Boundary terms in a cluster bound for the Kondo lattice model on the trimerized chain at n = 5/6

Spin-½ electrons move on an infinite one-dimensional lattice with sites A, B and C in each cell. Each site i also has a localized spin ½, labelled i′. Each cell's bonds, with the far end's cell offset in brackets, are of two types:
  α (in trimers): A–B, B–C, with t = 1
  β (between trimers): C–A(1), with t = 0.7
Each site has two bonds.

  H = −Σ_bonds t T_ij + Σ_sites J_K S_i·S_i′,

with T_ij = Σ_σ (c†_iσ c_jσ + h.c.), n_i = n_i↑ + n_i↓ and S_i the spin at i. Here J_K = 0.5. There are n = 5/6 electrons per site, or 5/2 per cell, and e is the ground-state energy per site.

Take the cluster B0 C0 A1, with sites numbered 1 to 3 in that order. Sites are named by position, so B1 is site B of cell 1. Which equalities between the means of equivalent operators raise its lower bound on e most, starting from equal weights?

Bounds are rounded outwards (lower ones down, upper ones up), and a tiny safety margin can shift even round values. Gaps and percentages come from the printed numbers.

Averaging a ground state over the lattice's symmetries keeps its energy and gives equivalent terms equal means. The equivalent sites are A ~ C. So if a cluster operator h has the same total coefficient, for each type of term, as one cell of H − μ Σ n_i, then 3e − 2.5μ = ⟨h⟩, which is at least the lowest level λ of h over all sectors of particle number and Sᶻ. Each bound has its own best μ, and a cluster's means refer to a mixture of the lowest states of h with the right density. The cluster has the bonds α 12, β 23. Equal weights give
  h = −2 T_12 − 0.7 T_23 + 0.5(S_1·S_1′ + S_2·S_2′ + S_3·S_3′) − μ[(n_1 + n_2 + n_3)],
and e ≥ −1.4784 at μ ≈ −0.34. The largest sector has 56 states. Some of the means that should agree are (uncertified)
  S_2·S_2′ −0.051, S_3·S_3′ −0.349;
  n_2 0.998, n_3 0.556.

Upper bounds come from trial states. Uncorrelated sites, filled at random so as to minimize just the on-site terms, have energy −0.3125. A Fermi sea among frozen local spins (hardly any net spin) gives e ≤ −1.1256. Matrix-product states of bond dimension 16, 40 and 100 give e ≤ −1.1287, −1.1373 and −1.1411. A gap is the distance from a lower bound to −1.1411, relative to the energy −0.3125 + 1.1411 = 0.8286 gained over the uncorrelated sites.

If operators F and G are equivalent in the lattice, a multiple of F − G may be added to h, and the best one forces ⟨F⟩ = ⟨G⟩. We write d_i = n_i↑ n_i↓, X_ij = Σ_σ (c†_iσ c_jσ + h.c.) n_i,−σ and S_ij = ½ c†_i σ c_j + h.c. (σ being the Pauli matrices). For the five types of operator whose means disagree most, among simple ones on up to three orbitals, imposing just the most violated relation gives
  n_2 − n_3, with mean 0.442: e ≥ −1.4101;
  n_3 S_2·S_2′ − n_2 S_3·S_3′, with mean 0.320: e ≥ −1.4320;
  S_2·S_2′ − S_3·S_3′, with mean 0.298: e ≥ −1.4362;
  d_2 − d_3, with mean 0.225: e ≥ −1.4266;
  X_23 − X_32, with mean 0.145: e ≥ −1.4662.
Each step below makes such trials and keeps the best, reoptimizing all coefficients. An arrow is a translation, and ~ another symmetry.
step | F | G | their sites | ⟨F⟩, ⟨G⟩ before | both after | lower bound | its rise as a share of the starting gap
1 | n_2 | n_3 | C0 ~ A1 | 0.998, 0.556 | 0.758 | −1.4101 | 20%
2 | S_2·S_2′ | S_3·S_3′ | C0 ~ A1 | −0.039, −0.402 | −0.060 | −1.3686 | 12%
3 | X_32 | X_23 | A1 C0 ~ C0 A1 | 0.407, 0.351 | 0.373 | −1.3665 | 0.6%
4 | n_3 d_2 | n_2 d_3 | A1 C0 ~ C0 A1 | 0.063, 0.039 | 0.063 | −1.3662 | 0.1%
5 | S_3′·S_23 | S_2′·S_23 | A1 C0 ~ C0 A1 | 0.014, −0.019 | 0.008 | −1.3660 | 0.1%
6 | d_2 S_3·S_3′ | d_3 S_2·S_2′ | C0 A1 ~ A1 C0 | −0.010, −0.018 | −0.008 | −1.3657 | 0.1%
7 | n_2 S_2′·S_3′ | n_3 S_2′·S_3′ | C0 A1 ~ A1 C0 | −0.076, −0.230 | 0.156 | −1.3656 | 0.03%
8 | n_3 S_2·S_2′ | n_2 S_3·S_3′ | A1 C0 ~ C0 A1 | −0.041, −0.046 | −0.043 | −1.3655 | 0.03%

Steps 3, 4, 5, 6, 7 and 8 bring in operators that h did not contain. Rounded to three decimals, the final certificate, at μ = −0.709, adds to h
  0.832(n_2 − n_3) + 0.419(S_2·S_2′ − S_3·S_3′) + 0.127(X_32 − X_23) + 0.131(n_3 d_2 − n_2 d_3) + 0.037(S_3′·S_23 − S_2′·S_23) + 0.395(d_2 S_3·S_3′ − d_3 S_2·S_2′) + 0.008(n_2 S_2′·S_3′ − n_3 S_2′·S_3′) + 0.113(n_3 S_2·S_2′ − n_2 S_3·S_3′).
With 0, 1, 2, … electrons the lowest levels are about 0.00, −1.44, −2.324, −2.324, −2.324, 0.53, 4.25. The proved minimum gives e ≥ [−2.3243 − 0.709 × 2.5]/3 = −1.3656. A separate certificate, not shown, has less rounded coefficients, and its own minimum over all particle numbers gives −1.3655.

Optimizing the weights of H's terms imposes 2 relations and gives −1.3686. Whole families (on any orbitals, primed or not) add to that:
family | more relations | lower bound | share of that gap closed
+ X_ij | 1 | −1.3665 | 0.9%
+ n_i d_j | 1 | −1.3672 | 0.6%
+ S_k·S_ij | 1 | −1.3680 | 0.3%
+ n_k S_i·S_j | 3 | −1.3680 | 0.3%
+ d_i | 1 | −1.3681 | 0.2%
+ d_k S_i·S_j | 3 | −1.3683 | 0.1%
+ the families on up to two orbitals together | 4 | −1.3662 | 1.1%
+ the families on up to three orbitals together | 11 | −1.3654 | 1.4%
The single families' largest mismatches at the optimized weights are X_32 0.407 against X_23 0.351; n_3 d_2 0.065 against n_2 d_3 0.039; S_3′·S_23 0.012 against S_2′·S_23 −0.045; n_2 S_2′·S_3′ −0.272 against n_3 S_2′·S_3′ −0.438; d_2 0.142 against d_3 0.127; d_2 S_2′·S_3′ −0.051 against d_3 S_2′·S_3′ −0.085.
The family S_i·S_j, with one relation, gains next to nothing alone and has no row. The last row took 0.1 s from a warm start, and the eight chosen relations reach 99.9% of its gain over their starting point.

The gap 0.2243 of the best bound splits among the terms of H by the difference of their uncertified means:
term | coefficient per site | mean in the bound | in the best trial state | part of the gap
S_i·S_i′ on A and C | 1/3 | −0.059 | −0.119 | −0.020
S_i·S_i′ on B | 1/6 | −0.115 | −0.081 | 0.006
T_ij on α bonds | −2/3 | 1.662 | 1.297 | 0.243
T_ij on β bonds | −7/30 | 0.936 | 0.958 | −0.005

Result: −1.3654 ≤ e ≤ −1.1411, a gap of 27%. The lower bound comes from adding the families on up to three orbitals together, by a separate certificate that is not shown. The best mean-field energy found, −1.1256, is too high by 0.0155 to 0.2398.